A positive trion, L = 1 with even parity: a moment bootstrap for the energy, and which identities to add

Particles 1, 2 and 3 move with masses 10, 10 and 1 and charges 1, 1 and −1, and their centre of mass is at rest. The distances of 1 and 2 from 3 are a and b, and from each other u. Throughout, ∇² stands for Σ∇ᵢ²/mᵢ and ∇f·∇g for Σ∇ᵢf·∇ᵢg/mᵢ, summed over the moving particles. E is the lowest level with orbital angular momentum 1 and even parity. In units with ħ = 1, in which the Coulomb energy of unit charges at unit distance is 1,
  H = −∇²/2 + V, with V = −1/a − 1/b + 1/u.
A large variational calculation gives E ≈ −0.116323 (computed), and the continuum for this symmetry starts at −5/44 (the symmetry rules out s orbitals). The task is to prove a lower bound without a basis set.

Use Hylleraas's coordinates s = a + b, t = a − b and u. Let p = ab, and let c = (a² + b² − u²)/(2ab) be the cosine of the angle at 3. So V = 1/u − s/p, and the configurations are |t| ≤ u ≤ s. The Cartesian coordinates x₁, y₁, x₂, y₂ are measured from 3. The lowest state with angular momentum 0 about the z axis is unique and has no nodes beyond those that its symmetry forces, so it is χ times a function of s, t and u that is even in t, where χ = x₁y₂ − y₁x₂. As ∇²χ = 0, ∇²(χf) = χΔf, where Δf = ∇²f + 2∇χ·∇f/χ. Then
  |∇s|² = 11/5 + 2c, |∇t|² = 11/5 − 2c, |∇u|² = 1/5, ∇s·∇t = 0, ∇s·∇u = s(1 − c)/(10u), ∇t·∇u = t(1 + c)/(10u), Δs = 22s/(5p), Δt = −22t/(5p), Δu = 4/(5u).

Let ψ be the lowest state, ⟨X⟩ the mean of X with weight |ψ|², and g = ∇ ln(ψ/χ). For any function f, ⟨f(H − E)⟩ = 0, which after integrating by parts reads
  ⟨f|g|²/2 + f(V − E) − Δf/4⟩ = 0.
For any vector field Y, integrating by parts gives
  ⟨Y·g + div Y/2⟩ = 0,
where div includes the weight |χ|², so that div(h∇v) = ∇h·∇v + hΔv. Here Y and ∇f must stay bounded near the charges, have no jumps, and grow at most like a power, so that no boundary term is left. The bootstrap keeps a few of these identities, forgets that they come from a wave function, and allows any probability distribution of the configuration and of g that satisfies them. The bound is the lowest energy of any allowed distribution. An identity that this distribution already satisfies can't improve it alone. One that it violates may not either, if other distributions tie with it. To prove a bound, add the identities with multipliers, so that f and Y become sums, and κ multiplies the virial theorem, ⟨|g|²/2 − V′/2⟩ = 0, where V′ is the derivative of V with respect to a dilation, which multiplies each term by its degree in length. Completing the square in g gives
  ⟨f(V − E) − κV′/2 − Δf/4 + div Y/2 − |Y|²/(2(f + κ))⟩ ≤ 0, provided that f ≥ 0 and f + κ ≥ 0.
So if the function in these brackets is nowhere negative with E₀ in place of E, then (E − E₀)⟨f⟩ ≥ 0, and E ≥ E₀. “Proved” means that this was verified rigorously for all configurations by Bernstein subdivision. Proved bounds are rounded down, and the gaps and their percentages come from the bounds and E as printed. Limits are for ε → 0⁺, and a vanishing probability can still add to a mean that is large there. The distributions are rounded, so they meet even the kept identities only to within about 3% of their terms.

Each round scans a list of 25 simple identities for single additions, taking each f with its matching Y. It also looks for groups, by adding all the identities up to some degree and, if they gain, dropping the least useful in turn. It sets aside additions that gain too little, are numerically doubtful, or would bring more than 8 new identities or 20 in all. Of the rest it keeps the one with the largest estimate of ln(old gap/new gap)/(n + 1), even if another has a better bound. Here n is the number of identities added, and the gap is to the computed E. Any other additions shown are picked afterwards, and only if their bounds are worse and don't nearly tie. The tests on the distributions also come afterwards, and play no part in the choice.

Start with (1) and (2):
  (1) f = 1: ⟨|g|²⟩/2 + ⟨1/u⟩ − ⟨s/p⟩ − E = 0.
  (2) Y = ∇s: ⟨∇s·g⟩ + 11⟨s/p⟩/5 = 0.
With f = 1 and Y = 0.455∇s, E ≥ −0.44 is proved, which leaves a gap of 0.32 to the computed E.
The allowed distribution with the lowest energy is about this one (computed), which no wave function has:
  probability 1 at s = 2/ε, t = 1/ε, u = 1/ε (both far away, in line on the same side of 3), with g = −0.455∇s
  probability 0.43ε at s = 10 + ε, t = 10, u = 10 (particle 2 at 3, in line on the same side of 3), with g = −0.455∇s

Round 1. Some of the candidate identities, tested on this distribution with E = −0.44:
  (3) f = u: ⟨u|g|²⟩/2 − ⟨1/u⟩/5 + 1 − ⟨su/p⟩ − E⟨u⟩ = 0.
    Here the left side tends to +∞.
  (4) Y = t∇t: ⟨t∇t·g⟩ + 11/10 − 11⟨t²/p⟩/5 − ⟨c⟩ = 0.
    Here the left side is 0 + 1.1 − 21.9 − 1.0 ≈ −21.8.
  (5) The virial theorem, from ⟨[H, G]⟩ = 0 for the generator G of dilations: ⟨|g|²⟩/2 + ⟨1/u⟩/2 − ⟨s/p⟩/2 = 0.
    Here the left side is 0.435 + 0 − 0.430 ≈ 0.005.
  (6) f = s: ⟨s|g|²⟩/2 + ⟨s/u⟩ − 11⟨s/p⟩/10 − ⟨s²/p⟩ − E⟨s⟩ = 0.
    Here the left side tends to +∞.
  (7) Y = s∇s: ⟨s∇s·g⟩ + 11/10 + 11⟨s²/p⟩/5 + ⟨c⟩ = 0.
    Here the left side tends to −∞.
  (8) Y = u∇s: ⟨u∇s·g⟩ + ⟨s(1 − c)/u⟩/20 + 11⟨su/p⟩/5 = 0.
    Here the left side tends to −∞.
Adding identities to those kept so far would give (computed):
  (5): no gain (meaning under about 1% of what is left to gain)
  (6) and (7): no gain
  (3), (4) and (8): E ≥ −0.13
Keep (3), (4) and (8). Leaving one of them out would give, for example (computed):
  (3) and (4) alone: no gain
  (3) and (8) alone: no gain
With f = 1 + 0.84u and Y = (0.68 + 0.2u)∇s − 0.2t∇t, E ≥ −0.1292 is proved, which leaves a gap of 0.013.
The allowed distribution with the lowest energy is about this one (computed), which no wave function has:
  probability 0.983 at s = 14.2, t = 6.5, u = 9.9 (73° apart as seen from 3), with g = −0.286∇s + 0.14∇t
  probability 0.017 at s = 7.3, t = 0.4, u = 5.9 (108° apart as seen from 3), with g = −0.312∇s + 0.013∇t
  probability 0.033ε² at s = 1/ε² + 1/ε, t = 1/ε², u = 1/ε² + 1/ε (both far away, in line on opposite sides of 3), with g = −0.238∇s + 0.238∇t

Round 2. Some of the candidate identities, tested on this distribution with E = −0.1292:
  (9) Y = ∇u: ⟨∇u·g⟩ + 2⟨1/u⟩/5 = 0.
    Here the left side is −0.0173 + 0.0409 ≈ 0.0236.
  (10) Y = u∇u: ⟨u∇u·g⟩ + 1/2 = 0.
    Here the left side is −0.170 + 0.500 ≈ 0.330.
  (11) f = u²: ⟨u²|g|²⟩/2 − 1/2 + ⟨u⟩ − ⟨su²/p⟩ − E⟨u²⟩ = 0.
    Here the left side tends to +∞.
  (12) Y = u²∇s: ⟨u²∇s·g⟩ + ⟨s(1 − c)⟩/10 + 11⟨su²/p⟩/5 = 0.
    Here the left side tends to −∞.
  (13) Y = tu∇t: ⟨tu∇t·g⟩ + ⟨t²(1 + c)/u⟩/20 + 11⟨u⟩/10 − 11⟨t²u/p⟩/5 − ⟨uc⟩ = 0.
    Here the left side tends to +∞.
  (14) f = t²: ⟨t²|g|²⟩/2 − 11/10 + ⟨t²/u⟩ + 11⟨t²/p⟩/5 + ⟨c⟩ − ⟨st²/p⟩ − E⟨t²⟩ = 0.
    Here the left side tends to +∞.
  (15) Y = t²∇s: ⟨t²∇s·g⟩ + 11⟨st²/p⟩/5 = 0.
    Here the left side tends to −∞.
  (5) as above.
    Here the left side is 0.129 + 0.051 − 0.180 ≈ 0.000.
Adding identities to those kept so far would give (computed):
  (9), (10), (11), (12), (13), (14) and (15): E ≥ −0.1201
  (9): E ≥ −0.1279
  (5): no gain
Keep (9), (10), (11), (12), (13), (14) and (15). Leaving one of them out would give, for example (computed):
  (9), (10), (11), (12), (13) and (15) alone: E ≥ −0.1247
  (9), (10), (11), (12), (13) and (14) alone: E ≥ −0.1244
With f = 1 + 0.27u + 0.017t² + 0.0084u² and Y = (0.51 + 0.065u + 0.0046t² + 0.00135u²)∇s + (−0.041t − 0.0056tu)∇t + (0.22u − 1.7)∇u, E ≥ −0.1203 is proved, which leaves a gap of 0.0040.
The allowed distribution with the lowest energy is about this one (computed), which no wave function has:
  probability 0.899 at s = 15.2, t = 5.9, u = 11 (83° apart as seen from 3), with g = −0.278∇s + 0.109∇t − 0.129∇u
  probability 0.068 at s = 7.3, t = 3.7, u = 3.7 (in line on the same side of 3), with g = −0.355∇s + 0.097∇t + 0.378∇u
  probability 0.033 at s = 15.6, t = 11.7, u = 11.7 (in line on the same side of 3), with g = −0.273∇s + 0.163∇t − 0.114∇u
  probability 5.4ε² at s = 2/ε, t = 1/ε, u = 1/ε (both far away, in line on the same side of 3), with g = −0.234∇s + 0.22∇t
  probability 2.7ε² at s = 1.4/ε, t = 1/ε, u = 1.4/ε (both far away, in line on opposite sides of 3), with g = −0.217∇s + 0.234∇t
  probability 1.2ε³ at s = 1/ε + ε, t = 1/ε, u = 1/ε (particle 2 at 3, particle 1 far away, in line on the same side of 3), with g = −0.234∇s + 0.22∇t

Round 3. Some of the candidate identities, tested on this distribution with E = −0.1203:
  (16) Y = t²∇u: ⟨t²∇u·g⟩ + ⟨t²(5 + c)/u⟩/10 = 0.
    Here the left side is −1.41 + 1.84 ≈ 0.43.
  (7) as above.
    Here the left side is −10.8 + 1.1 + 10.8 + 0.2 ≈ 1.3.
  (17) f = s²: ⟨s²|g|²⟩/2 − 11/10 + ⟨s²/u⟩ − 11⟨s²/p⟩/5 − ⟨c⟩ − ⟨s³/p⟩ − E⟨s²⟩ = 0.
    Here the left side is 28.6 − 1.1 + 20.5 − 10.8 − 0.2 − 74.1 + 29.6 ≈ −7.5.
  (6) as above.
    Here the left side is 1.74 + 1.42 − 0.38 − 4.90 + 1.77 ≈ −0.35.
  (5) as above.
    Here the left side is 0.125 + 0.051 − 0.174 ≈ 0.002.
Adding identities to those kept so far would give (computed):
  (16): E ≥ −0.1200
  (7) and (17): E ≥ −0.1188
  (6) and (7): no gain
  (5): no gain
Keep (7) and (17). Leaving one of them out would give, for example (computed):
  (17) alone: no gain
With f = 1 + 0.244u + 0.001s² + 0.016t² + 0.007541u² and Y = (0.458 + 0.016s + 0.042u + 0.004t² + 0.001715u²)∇s + (−0.039t − 0.00544tu)∇t + (0.2u − 1.6)∇u, E ≥ −0.1189 is proved, which leaves a gap of 0.0026.

Round 4. Some of the candidate identities:
  (18) f = su: ⟨su|g|²⟩/2 + ⟨s(c − 5)/u⟩/20 + ⟨s⟩ − 11⟨su/p⟩/10 − ⟨s²u/p⟩ − E⟨su⟩ = 0.
  (19) Y = su∇s: ⟨su∇s·g⟩ + ⟨s²(1 − c)/u⟩/20 + 11⟨u⟩/10 + 11⟨s²u/p⟩/5 + ⟨uc⟩ = 0.
  (20) Y = u²∇u: ⟨u²∇u·g⟩ + 3⟨u⟩/5 = 0.
Adding identities to those kept so far would give (computed):
  (18): E ≥ −0.11829
  (19): E ≥ −0.11836
  (20): E ≥ −0.11864
  (16): no gain
  (5): E ≥ −0.11871
Keep (18). With f = 1 + 0.2894u + 0.0015s² − 0.0036su + 0.0182t² + 0.012169u² and Y = (0.472 + 0.013s + 0.0588u + 0.005t² + 0.00155u²)∇s + (−0.0411t − 0.0063tu)∇t + (0.23u − 1.82)∇u, E ≥ −0.11834 is proved, which leaves a gap of 0.0020.
One more round was tried, but did not end in a better proved bound.

With 15 identities, the gap is 0.62% of the first one, and 75% of the binding energy.